Which parts of the repulsion open the window

Example 1: phosphaethyne with its C–H bond stretched to 1.35 Å, in 6-31G

Phosphaethyne (CHP, SMILES C#P), with its C–H bond stretched from 1.06 to 1.35 Å. Its nuclei are fixed at these points, in Å:
C 0 0 0.993
P 0 0 −0.554
H 0 0 2.343
We keep 10 electrons in 18 localized RHF/6-31G orbitals, and freeze 12 core electrons. Filled in Hartree–Fock: 1 = σ(C–P), 2 = πx(C–P), 3 = πy(C–P), 4 = σ(C–H), 5 = s(P). Empty: 6 = σ*(C–P), 7 = πx*(C–P), 8 = πy*(C–P), 9 = σ*(C–H). Outer (empty, and beyond the valence shells): 10–13 = s, px, py, pz on C; 14–17 = s, px, py, pz on P; 18 = s on H.

H is the Hamiltonian in these orbitals, defined by its integrals rounded to doubles, and E₀ is its lowest singlet energy, in this finite basis and not the continuum. Energies are in millihartree, measured from the Hartree–Fock energy, rounded to −379.01359 hartree. Hartree–Fock means the solution that our iterations reach, which need not be the lowest. Bounds are proved, rounding errors included, and other numbers are only computed. The bounds are rounded outwards, and the windows between them come from the printed numbers. A solve can stop short of its optimum, usually by under 0.1 millihartree, so two solves of the same program can differ slightly.

A lower bound L comes from a semidefinite program that writes H − L as a sum of squares, plus terms that vanish at this electron number and spin. The P, Q and G conditions supply the squares O†O in which O is a sum of terms a_p a_q (P), of terms a†_p a†_q (Q), or of terms a†_p a_q and a constant (G). The T2′ condition supplies (C + u)†(C + u) + (C + v)(C + v)†, whose three-body parts cancel. Here C is a sum of cubic terms a†_p a_q a_r, and u and v are sums of single annihilators. The T1 condition supplies C†C + CC† with C a sum of terms a_p a_q a_r. For a singlet, T1 and T2′ each split by the spin of C, into a doublet and a quartet part. The quartet part of T2′ has no u or v, so it is plain T2. The dual program minimizes the energy over one- and two-electron density matrices that give the vanishing terms a zero mean and no allowed square a negative one. No real state need have these relaxed density matrices. A square's mean is a quadratic form in its coefficients, so each condition says that this form's matrix has no negative eigenvalue. To write it, we normal-order the terms with respect to Hartree–Fock, and count distinct products of spin-orbital operators as orthonormal.

In the tables of lower bounds, each row adds its own conditions to P, Q and G. T2′ there means its doublet part. Some rows restrict the index triples pqr of C, but not u and v. Occupied means filled in Hartree–Fock, and outer orbitals are the empty ones beyond the valence shells. Before the bound comes the lowest eigenvalue of the added matrix at the relaxed density matrices of P, Q and G (in the last row, of T1 and the T2 quartet at those of T2′), in thousandths. A negative eigenvalue is a violation, and any above −0.05 is shown as 0. Upper bounds come from selected-CI trial states of up to about a million determinants. For each state we try two or more choices of orbitals and starting point, suggested by a rough solve with the whole T2′ doublet, and keep the most promising. The number in brackets after each upper bound is the state's second-order perturbation correction, which estimates how far the bound is from the truth, unless the search has missed a lower state. Where a second-order correction has too many terms to sum, we estimate it from a random sample of them.

Write H as its Hartree–Fock energy plus F + V, where F is the Fock operator and V the repulsion, both normal-ordered with respect to Hartree–Fock. Without V the lower bound would be exact: the orbital energies have a gap of 474, and for any chemical potential μ in that gap, F − μ(N̂ − N) is a sum of squares, where N̂ counts the electrons and N is their number. To see what makes it inexact we now alter H, and let E₀ be the lowest singlet energy of each altered Hamiltonian.

First we raise the energy of every empty orbital in F by δ, which weakens the correlation. Let E₂ be the second-order (MP2) energy. From the second table on, the exponent is the power of E₂ that the window follows since the table before, wherever both windows exceed 0.02.

At δ = 2000, E₂ = −53.4 and E₀ ≤ −53.672 (0.00).
conditions | T2′ triples | lowest eigenvalue | E₀ ≥ | window
P, Q and G alone | 0 | – | −63.322 | 9.650
T1 | – | −1.2 | −59.558 | 5.886
T2 quartet | – | −0.9 | −57.504 | 3.832
T2′ with at most one outer index | 2916 | −2.1 | −53.970 | 0.298
T2′ in full | 5832 | −2.4 | −53.701 | 0.029
T2′, T1 and the T2 quartet | – | 0 | −53.701 | 0.029

At δ = 600, E₂ = −103.0 and E₀ ≤ −105.118 (0.00).
conditions | T2′ triples | lowest eigenvalue | E₀ ≥ | window | exponent
P, Q and G alone | 0 | – | −125.993 | 20.875 | 1.2
T1 | – | −5.5 | −117.890 | 12.772 | 1.2
T2 quartet | – | −4.0 | −114.596 | 9.478 | 1.4
T2′ with at most one outer index | 2916 | −9.1 | −106.602 | 1.484 | 2.4
T2′ in full | 5832 | −10.2 | −105.343 | 0.225 | 3.1
T2′, T1 and the T2 quartet | – | 0 | −105.343 | 0.225 | 3.1

At δ = 150, E₂ = −150.3 and E₀ ≤ −157.915 (−0.01).
conditions | T2′ triples | lowest eigenvalue | E₀ ≥ | window | exponent
P, Q and G alone | 0 | – | −192.770 | 34.855 | 1.4
T1 | – | −12.7 | −179.953 | 22.038 | 1.4
T2 quartet | – | −10.4 | −176.227 | 18.312 | 1.7
T2′ with at most one outer index | 2916 | −22.6 | −161.929 | 4.014 | 2.6
T2′ in full | 5832 | −24.9 | −158.815 | 0.900 | 3.7
T2′, T1 and the T2 quartet | – | 0 | −158.815 | 0.900 | 3.7

At δ = 0, E₂ = −179.4 and E₀ ≤ −194.798 (−0.02).
conditions | T2′ triples | lowest eigenvalue | E₀ ≥ | window | exponent
P, Q and G alone | 0 | – | −240.378 | 45.580 | 1.5
T1 | – | −20.7 | −224.995 | 30.197 | 1.8
T2 quartet | – | −15.7 | −221.696 | 26.898 | 2.2
T2′ with at most one outer index | 2916 | −34.8 | −201.547 | 6.749 | 2.9
T2′ in full | 5832 | −38.3 | −196.761 | 1.963 | 4.4
T2′, T1 and the T2 quartet | – | −0.1 | −196.760 | 1.962 | 4.4

At δ = −100, E₂ = −207.7 and E₀ ≤ −239.310 (−0.04).
conditions | T2′ triples | lowest eigenvalue | E₀ ≥ | window | exponent
P, Q and G alone | 0 | – | −296.390 | 57.080 | 1.5
T1 | – | −28.5 | −279.708 | 40.398 | 2.0
T2 quartet | – | −21.9 | −278.740 | 39.430 | 2.6
T2′ with at most one outer index | 2916 | −50.6 | −250.281 | 10.971 | 3.3
T2′ in full | 5832 | −55.0 | −243.609 | 4.299 | 5.4
T2′, T1 and the T2 quartet | – | −0.4 | −243.609 | 4.299 | 5.4

Now we go back to the true F and V, but keep only some classes of V's terms. The class (pq|rs) holds the terms that move one electron from q to p and another from s to r, and their adjoints, where f is a filled orbital and e an empty one.
- (fe|fe): double excitations.
- (fe|ef): exchange between a hole and a particle.
- (ff|ee): attraction between a hole and a particle.
- (ff|ff): scattering of two holes.
- (ee|ee): scattering of two particles.
- (ff|fe): a hole making a particle–hole pair.
- (ee|fe): a particle making a particle–hole pair.
We start from all of them. Each round tries removing each class but the double excitations, and keeps the removal that leaves the narrowest T2′ window. We never keep the attraction without both kinds of scattering, which balance it. Before each result we give the first-order change in energy, from the previous trial state. The count of electrons is for the new trial state.

Round 1.
removed | first-order change | electrons in empty orbitals | E₀ ≤ | with P, Q and G, ≥ | window | lowest T2′ eigenvalue | with T2′, ≥ | window
(fe|ef) | −106.8 | 1.780 | −523.14 (−0.16) | −716.72 | 193.58 | −193.5 | −540.77 | 17.63
(ff|ee) | 326.5 | 0.048 | −84.43 (0.00) | −87.21 | 2.78 | −1.1 | −85.01 | 0.58
(ff|ff) and (ff|ee) | 239.3 | 0.066 | −97.06 (0.00) | −103.65 | 6.59 | −2.7 | −97.67 | 0.61
(ee|ee) and (ff|ee) | 233.6 | 0.067 | −98.77 (0.00) | −105.26 | 6.49 | −2.4 | −99.38 | 0.61
(ff|fe) | −0.8 | 0.446 | −214.97 (−0.03) | −320.92 | 105.95 | −124.3 | −225.41 | 10.44
(ee|fe) | 21.9 | 0.380 | −200.02 (−0.02) | −298.53 | 98.51 | −107.6 | −207.13 | 7.11
We remove (ff|ee).

Round 2.
removed | first-order change | electrons in empty orbitals | E₀ ≤ | with P, Q and G, ≥ | window | lowest T2′ eigenvalue | with T2′, ≥ | window
(fe|ef) | −21.1 | 0.092 | −115.69 (0.00) | −120.45 | 4.76 | −1.4 | −117.18 | 1.49
(ff|ff) | −10.7 | 0.066 | −97.06 (0.00) | −103.65 | 6.59 | −2.7 | −97.67 | 0.61
(ee|ee) | −12.0 | 0.067 | −98.77 (0.00) | −105.26 | 6.49 | −2.4 | −99.38 | 0.61
(ff|fe) | −0.3 | 0.051 | −86.25 (0.00) | −89.40 | 3.15 | −1.2 | −86.79 | 0.54
(ee|fe) | 2.8 | 0.049 | −84.62 (0.00) | −87.80 | 3.18 | −1.2 | −85.15 | 0.53
We remove (ee|fe).

Round 3.
removed | first-order change | electrons in empty orbitals | E₀ ≤ | with P, Q and G, ≥ | window | lowest T2′ eigenvalue | with T2′, ≥ | window
(fe|ef) | −21.3 | 0.094 | −116.49 (0.00) | −122.04 | 5.55 | −1.9 | −117.94 | 1.45
(ff|ff) | −10.8 | 0.066 | −97.38 (0.00) | −104.97 | 7.59 | −2.9 | −97.93 | 0.55
(ee|ee) | −12.0 | 0.067 | −98.97 (0.00) | −106.18 | 7.21 | −2.6 | −99.50 | 0.53
(ff|fe) | 2.8 | 0.046 | −83.25 (0.00) | −85.72 | 2.47 | −1.0 | −83.67 | 0.42
We remove (ff|fe).

Last, we sort V's terms by how local they are. Put each empty orbital with the filled orbital that it has the largest exchange integral with. That gives the domains {1, 6}, {2, 7, 11, 15}, {3, 8, 12, 16}, {4, 9, 10, 13, 18} and {5, 14, 17}, each with one pair of electrons. We keep all of F. The only terms that the last row lacks are those that transfer two electrons between domains.
terms kept | first-order change | electrons in empty orbitals | E₀ ≤ | with P, Q and G, ≥ | window | lowest T2′ eigenvalue | with T2′, ≥ | window
all four indices in one domain | – | 0.256 | −92.58 (0.00) | −92.81 | 0.23 | −1.1 | −92.60 | 0.02
also those that leave each electron in its own domain | 0.4 | 0.244 | −158.99 (0.00) | −165.23 | 6.24 | −17.5 | −159.51 | 0.52
also those that swap electrons between two domains | 9.2 | 0.306 | −164.23 (0.00) | −181.01 | 16.78 | −16.6 | −165.19 | 0.96
also those that transfer one electron in all | 1.8 | 0.316 | −180.06 (0.00) | −207.75 | 27.69 | −22.0 | −181.47 | 1.41

Example 2: diphosphene with its H3–P1–P2–H4 dihedral at 125°, in 6-31G

The definitions and methods carry over from above, with every symbol now referring to this example.

Diphosphene (H₂P₂, SMILES P=P, with its heavy atoms numbered from the left), turned about its P1–P2 bond so that the dihedral H3–P1–P2–H4 is 125° (from 180°). Its nuclei are fixed at these points, in Å:
P1 0.105 −1.002 −0.04
P2 −0.105 1.002 −0.04
H3 −1.116 −1.249 0.605
H4 1.116 1.249 0.605
We keep 12 electrons in 20 localized RHF/6-31G orbitals, and freeze 20 core electrons. Filled in Hartree–Fock: 1 = sp(P1), 2 = σ(P1–P2), 3 = π(P1–P2), 4 = σ(P1–H3), 5 = sp(P2), 6 = σ(P2–H4). Empty: 7 = σ*(P1–P2), 8 = π*(P1–P2), 9 = σ*(P1–H3), 10 = σ*(P2–H4). Outer (empty, and beyond the valence shells): 11–14 = s, px, py, pz on P1; 15–18 = s, px, py, pz on P2; 19 = s on H3; 20 = s on H4.

Energies are in millihartree, measured from the Hartree–Fock energy, rounded to −682.43833 hartree.

In the tables of lower bounds, each row adds its own conditions to P, Q and G. Before the bound comes the lowest eigenvalue of the added matrix at the relaxed density matrices of P, Q and G, in thousandths.

Write H as its Hartree–Fock energy plus F + V, where F is the Fock operator and V the repulsion, both normal-ordered with respect to Hartree–Fock. Without V the lower bound would be exact: the orbital energies have a gap of 289, and for any chemical potential μ in that gap, F − μ(N̂ − N) is a sum of squares, where N̂ counts the electrons and N is their number.

First we raise the energy of every empty orbital in F by δ, which weakens the correlation.

At δ = 2000, E₂ = −35.9 and E₀ ≤ −37.765 (0.00).
conditions | T2′ triples | lowest eigenvalue | E₀ ≥ | window
P, Q and G alone | 0 | – | −47.949 | 10.184
T2 quartet | – | −0.7 | −41.885 | 4.120
T2′ with at most one outer index | 4000 | −1.7 | −38.048 | 0.283
T2′ in full | 8000 | −2.1 | −37.786 | 0.021

At δ = 800, E₂ = −61.8 and E₀ ≤ −67.375 (−0.02).
conditions | T2′ triples | lowest eigenvalue | E₀ ≥ | window | exponent
P, Q and G alone | 0 | – | −86.073 | 18.698 | 1.1
T2 quartet | – | −2.3 | −75.672 | 8.297 | 1.3
T2′ with at most one outer index | 4000 | −5.6 | −68.505 | 1.130 | 2.5
T2′ in full | 8000 | −6.8 | −67.494 | 0.119 | 3.2

At δ = 200, E₂ = −99.2 and E₀ ≤ −114.852 (−0.11).
conditions | T2′ triples | lowest eigenvalue | E₀ ≥ | window | exponent
P, Q and G alone | 0 | – | −148.575 | 33.723 | 1.2
T2 quartet | – | −6.9 | −132.602 | 17.750 | 1.6
T2′ with at most one outer index | 4000 | −15.9 | −118.991 | 4.139 | 2.7
T2′ in full | 8000 | −19.1 | −115.540 | 0.688 | 3.7

At δ = 0, E₂ = −127.0 and E₀ ≤ −158.978 (−0.36).
conditions | T2′ triples | lowest eigenvalue | E₀ ≥ | window | exponent
P, Q and G alone | 0 | – | −209.556 | 50.578 | 1.6
T2 quartet | – | −12.7 | −190.213 | 31.235 | 2.3
T2′ with at most one outer index | 4000 | −32.5 | −167.916 | 8.938 | 3.1
T2′ in full | 8000 | −37.6 | −161.108 | 2.130 | 4.6

At δ = −60, E₂ = −139.6 and E₀ ≤ −192.925 (−0.74).
conditions | T2′ triples | lowest eigenvalue | E₀ ≥ | window | exponent
P, Q and G alone | 0 | – | −257.458 | 64.533 | 2.6
T2 quartet | – | −21.9 | −235.835 | 42.910 | 3.4
T2′ with at most one outer index | 4000 | −52.6 | −205.825 | 12.900 | 3.9
T2′ in full | 8000 | −59.6 | −197.460 | 4.535 | 8.0

Now we go back to the true F and V, but keep only some classes of V's terms.
We start from the double excitations alone. Each round tries adding each other class, and keeps the addition that leaves the narrowest T2′ window.

Round 1.
added | first-order change | electrons in empty orbitals | E₀ ≤ | with P, Q and G, ≥ | window | lowest T2′ eigenvalue | with T2′, ≥ | window
nothing, so (fe|fe) alone | – | 0.172 | −124.49 (−0.05) | −156.96 | 32.47 | −17.3 | −124.57 | 0.08
(fe|ef) | 48.1 | 0.092 | −92.60 (−0.02) | −114.40 | 21.80 | −10.6 | −92.76 | 0.16
(ff|ee), (ff|ff) and (ee|ee) | −64.5 | 1.089 | −287.67 (−0.43) | −390.80 | 103.13 | −204.5 | −292.83 | 5.16
(ff|ff) | 36.6 | 0.101 | −97.80 (−0.01) | −106.39 | 8.59 | −3.5 | −98.56 | 0.76
(ee|ee) | 36.7 | 0.101 | −97.59 (−0.02) | −107.01 | 9.42 | −4.0 | −98.34 | 0.75
(ff|fe) | 0.0 | 0.197 | −130.61 (−0.15) | −178.03 | 47.42 | −30.1 | −131.53 | 0.92
(ee|fe) | 0.0 | 0.207 | −132.83 (−0.15) | −180.28 | 47.45 | −29.3 | −133.78 | 0.95
We add (fe|ef).

Round 2.
added | first-order change | electrons in empty orbitals | E₀ ≤ | with P, Q and G, ≥ | window | lowest T2′ eigenvalue | with T2′, ≥ | window
(ff|ee), (ff|ff) and (ee|ee) | −33.8 | 0.324 | −153.22 (−0.11) | −198.77 | 45.55 | −31.5 | −154.60 | 1.38
(ff|ff) | 20.4 | 0.060 | −76.65 (−0.01) | −83.01 | 6.36 | −2.6 | −76.99 | 0.34
(ee|ee) | 20.1 | 0.061 | −76.70 (−0.01) | −83.68 | 6.98 | −2.9 | −77.04 | 0.34
(ff|fe) | 0.0 | 0.099 | −95.13 (−0.06) | −122.88 | 27.75 | −13.5 | −95.58 | 0.45
(ee|fe) | 0.0 | 0.101 | −95.72 (−0.07) | −123.18 | 27.46 | −12.9 | −96.12 | 0.40
We add (ff|ff).

Round 3.
added | first-order change | electrons in empty orbitals | E₀ ≤ | with P, Q and G, ≥ | window | lowest T2′ eigenvalue | with T2′, ≥ | window
(ff|ee) and (ee|ee) | −35.6 | 0.324 | −153.22 (−0.11) | −198.77 | 45.55 | −31.5 | −154.60 | 1.38
(ee|ee) | 12.9 | 0.044 | −65.84 (−0.01) | −68.45 | 2.61 | −1.2 | −66.17 | 0.33
(ff|fe) | 0.0 | 0.063 | −78.12 (−0.02) | −85.66 | 7.54 | −2.8 | −78.59 | 0.47
(ee|fe) | 0.0 | 0.064 | −78.51 (−0.02) | −86.10 | 7.59 | −2.8 | −79.01 | 0.50
We add (ee|ee).

Last, we sort V's terms by how local they are. Put each empty orbital with the filled orbital that it has the largest exchange integral with. That gives the domains {1, 11, 12}, {2, 7, 13, 17}, {3, 8, 14, 18}, {4, 9, 19}, {5, 15, 16} and {6, 10, 20}, each with one pair of electrons.
terms kept | first-order change | electrons in empty orbitals | E₀ ≤ | with P, Q and G, ≥ | window | lowest T2′ eigenvalue | with T2′, ≥ | window
all four indices in one domain | – | 0.300 | −83.74 (0.00) | −84.68 | 0.94 | −8.7 | −83.78 | 0.04
also those that leave each electron in its own domain | −2.0 | 0.401 | −116.20 (−0.03) | −126.14 | 9.94 | −22.3 | −116.60 | 0.40
also those that swap electrons between two domains | 5.2 | 0.406 | −120.96 (−0.03) | −138.22 | 17.26 | −20.9 | −121.52 | 0.56
also those that transfer one electron in all | 4.8 | 0.359 | −141.37 (−0.15) | −178.91 | 37.54 | −33.9 | −142.73 | 1.36

Example 3: the anion C₂HO⁻ (SMILES [C-]#CO) with its C2–O–H angle at 85°, in 6-31G

The definitions and methods carry over from above, with every symbol now referring to this example.

The anion C₂HO⁻ (SMILES [C-]#CO, with its heavy atoms numbered from the left), with its C2–O–H angle set to 85°. Its nuclei are fixed at these points, in Å:
C1 −0.019 −1.492 0
C2 0.04 −0.275 0
O 0.093 1.184 0
H −0.868 1.135 0
We keep 16 electrons in 26 localized RHF/6-31G orbitals, and freeze 6 core electrons. Filled in Hartree–Fock: 1 = sp(C1), 2 = σ(C1–C2), 3 = π(C1–C2), 4 = πz(C1–C2), 5 = σ(C2–O), 6 = sp(O), 7 = pz(O), 8 = σ(O–H). Empty: 9 = σ*(C1–C2), 10 = π*(C1–C2), 11 = πz*(C1–C2), 12 = σ*(C2–O), 13 = σ*(O–H). Outer (empty, and beyond the valence shells): 14–17 = s, px, py, pz on C1; 18–21 = s, px, py, pz on C2; 22–25 = s, px, py, pz on O; 26 = s on H.

Energies are in millihartree, measured from the Hartree–Fock energy, rounded to −150.93461 hartree.

In the tables of lower bounds, each row adds its own conditions to P, Q and G. Before the bound comes the lowest eigenvalue of the added matrix at the relaxed density matrices of P, Q and G (in the last row, of T1 and the T2 quartet at those of T2′), in thousandths.

Write H as its Hartree–Fock energy plus F + V, where F is the Fock operator and V the repulsion, both normal-ordered with respect to Hartree–Fock. Without V the lower bound would be exact: the orbital energies have a gap of 495, and for any chemical potential μ in that gap, F − μ(N̂ − N) is a sum of squares, where N̂ counts the electrons and N is their number.

First we replace V by λV, to see how fast each window opens. Second order (MP2) gives E₀ ≈ −300.9 λ². From the second table on, the exponent is the power of λ that the window follows since the table before, wherever both windows exceed 0.02.

At λ = 0.4, second order gives −48.1, and E₀ ≤ −48.551 (−0.03).
conditions | T2′ triples | lowest eigenvalue | E₀ ≥ | window
P, Q and G alone | 0 | – | −58.094 | 9.543
T2 quartet | – | −1.7 | −53.399 | 4.848
T2′ with at least one index occupied | 11744 | −4.5 | −48.720 | 0.169
T2′ in full | 17576 | −4.5 | −48.631 | 0.080
T2′, T1 and the T2 quartet | – | 0 | −48.631 | 0.080

At λ = 0.5, second order gives −75.2, and E₀ ≤ −76.282 (−0.09).
conditions | T2′ triples | lowest eigenvalue | E₀ ≥ | window | exponent
P, Q and G alone | 0 | – | −91.898 | 15.616 | 2.2
T2 quartet | – | −2.8 | −84.553 | 8.271 | 2.4
T2′ with at least one index occupied | 11744 | −7.4 | −76.697 | 0.415 | 4.0
T2′ in full | 17576 | −7.5 | −76.493 | 0.211 | 4.3
T2′, T1 and the T2 quartet | – | 0 | −76.493 | 0.211 | 4.3

At λ = 0.7, second order gives −147.4, and E₀ ≤ −151.814 (−0.45).
conditions | T2′ triples | lowest eigenvalue | E₀ ≥ | window | exponent
P, Q and G alone | 0 | – | −186.068 | 34.254 | 2.3
T2 quartet | – | −6.4 | −171.608 | 19.794 | 2.6
T2′ with at least one index occupied | 11744 | −16.5 | −153.619 | 1.805 | 4.4
T2′ in full | 17576 | −16.6 | −152.806 | 0.992 | 4.6
T2′, T1 and the T2 quartet | – | 0 | −152.806 | 0.992 | 4.6

At λ = 1, second order gives −300.9, and E₀ ≤ −320.733 (−2.8).
conditions | T2′ triples | lowest eigenvalue | E₀ ≥ | window | exponent
P, Q and G alone | 0 | – | −409.024 | 88.291 | 2.7
T2 quartet | – | −17.2 | −379.428 | 58.695 | 3.0
T2′ with at least one index occupied | 11744 | −44.8 | −331.057 | 10.324 | 4.9
T2′ in full | 17576 | −45.6 | −326.822 | 6.089 | 5.1
T2′, T1 and the T2 quartet | – | −0.3 | −326.821 | 6.088 | 5.1

At λ = 1.4, second order gives −589.8, and E₀ ≤ −680.718 (−19.3).
conditions | T2′ triples | lowest eigenvalue | E₀ ≥ | window | exponent
P, Q and G alone | 0 | – | −977.989 | 297.271 | 3.6
T2 quartet | – | −38.8 | −929.362 | 248.644 | 4.3
T2′ with at least one index occupied | 11744 | −123.1 | −790.251 | 109.533 | 7.0
T2′ in full | 17576 | −134.1 | −754.927 | 74.209 | 7.4
T2′, T1 and the T2 quartet | – | −10.3 | −749.966 | 69.248 | 7.2

Now we go back to the true F and V, but keep only some classes of V's terms.
We start from the double excitations alone. Each round tries adding each other class, and keeps the addition that leaves the narrowest T2′ window.

Round 1.
added | first-order change | electrons in empty orbitals | E₀ ≤ | with P, Q and G, ≥ | window | lowest T2′ eigenvalue | with T2′, ≥ | window
nothing, so (fe|fe) alone | – | 0.240 | −297.82 (−1.1) | −360.98 | 63.16 | −24.4 | −299.21 | 1.39
(fe|ef) | 144.3 | 0.116 | −205.63 (−0.36) | −244.57 | 38.94 | −14.0 | −206.25 | 0.62
(ff|ee), (ff|ff) and (ee|ee) | −142.7 | 1.037 | −595.51 (−9.5) | −843.61 | 248.10 | −191.0 | −619.91 | 24.40
(ff|ff) | 75.5 | 0.150 | −241.32 (−0.40) | −260.76 | 19.44 | −4.5 | −244.40 | 3.08
(ee|ee) | 79.4 | 0.148 | −238.92 (−0.40) | −258.21 | 19.29 | −4.3 | −241.89 | 2.97
(ff|fe) | 0.0 | 0.290 | −320.86 (−2.5) | −444.06 | 123.20 | −48.4 | −326.67 | 5.81
(ee|fe) | 0.0 | 0.317 | −331.60 (−3.0) | −468.99 | 137.39 | −54.4 | −339.49 | 7.89
We add (fe|ef).

Round 2.
added | first-order change | electrons in empty orbitals | E₀ ≤ | with P, Q and G, ≥ | window | lowest T2′ eigenvalue | with T2′, ≥ | window
(ff|ee), (ff|ff) and (ee|ee) | −65.9 | 0.282 | −308.26 (−1.4) | −388.35 | 80.09 | −38.1 | −312.43 | 4.17
(ff|ff) | 36.2 | 0.081 | −176.32 (−0.17) | −188.73 | 12.41 | −2.9 | −177.35 | 1.03
(ee|ee) | 37.5 | 0.081 | −175.25 (−0.17) | −188.10 | 12.85 | −3.0 | −176.28 | 1.03
(ff|fe) | 0.0 | 0.128 | −213.49 (−0.70) | −271.80 | 58.31 | −18.7 | −215.15 | 1.66
(ee|fe) | 0.0 | 0.133 | −216.73 (−0.81) | −278.04 | 61.31 | −20.0 | −218.57 | 1.84
We add (ff|ff).

Last, we sort V's terms by how local they are. Put each empty orbital with the filled orbital that it has the largest exchange integral with. That gives the domains {1, 14, 16}, {2, 9, 18, 20}, {3, 10, 15, 19}, {4, 11, 17, 21}, {5, 12, 24}, {6, 22}, {7, 25} and {8, 13, 23, 26}, each with one pair of electrons.
terms kept | first-order change | electrons in empty orbitals | E₀ ≤ | with P, Q and G, ≥ | window | lowest T2′ eigenvalue | with T2′, ≥ | window
all four indices in one domain | – | 0.172 | −115.52 (0.00) | −116.35 | 0.83 | −9.9 | −115.54 | 0.02
also those that leave each electron in its own domain | −0.3 | 0.222 | −238.69 (−0.16) | −250.65 | 11.96 | −22.1 | −239.39 | 0.70
also those that swap electrons between two domains | 17.9 | 0.255 | −237.58 (−0.19) | −268.67 | 31.09 | −25.7 | −238.72 | 1.14
also those that transfer one electron in all | −4.4 | 0.297 | −294.24 (−1.5) | −370.80 | 76.56 | −41.0 | −298.33 | 4.09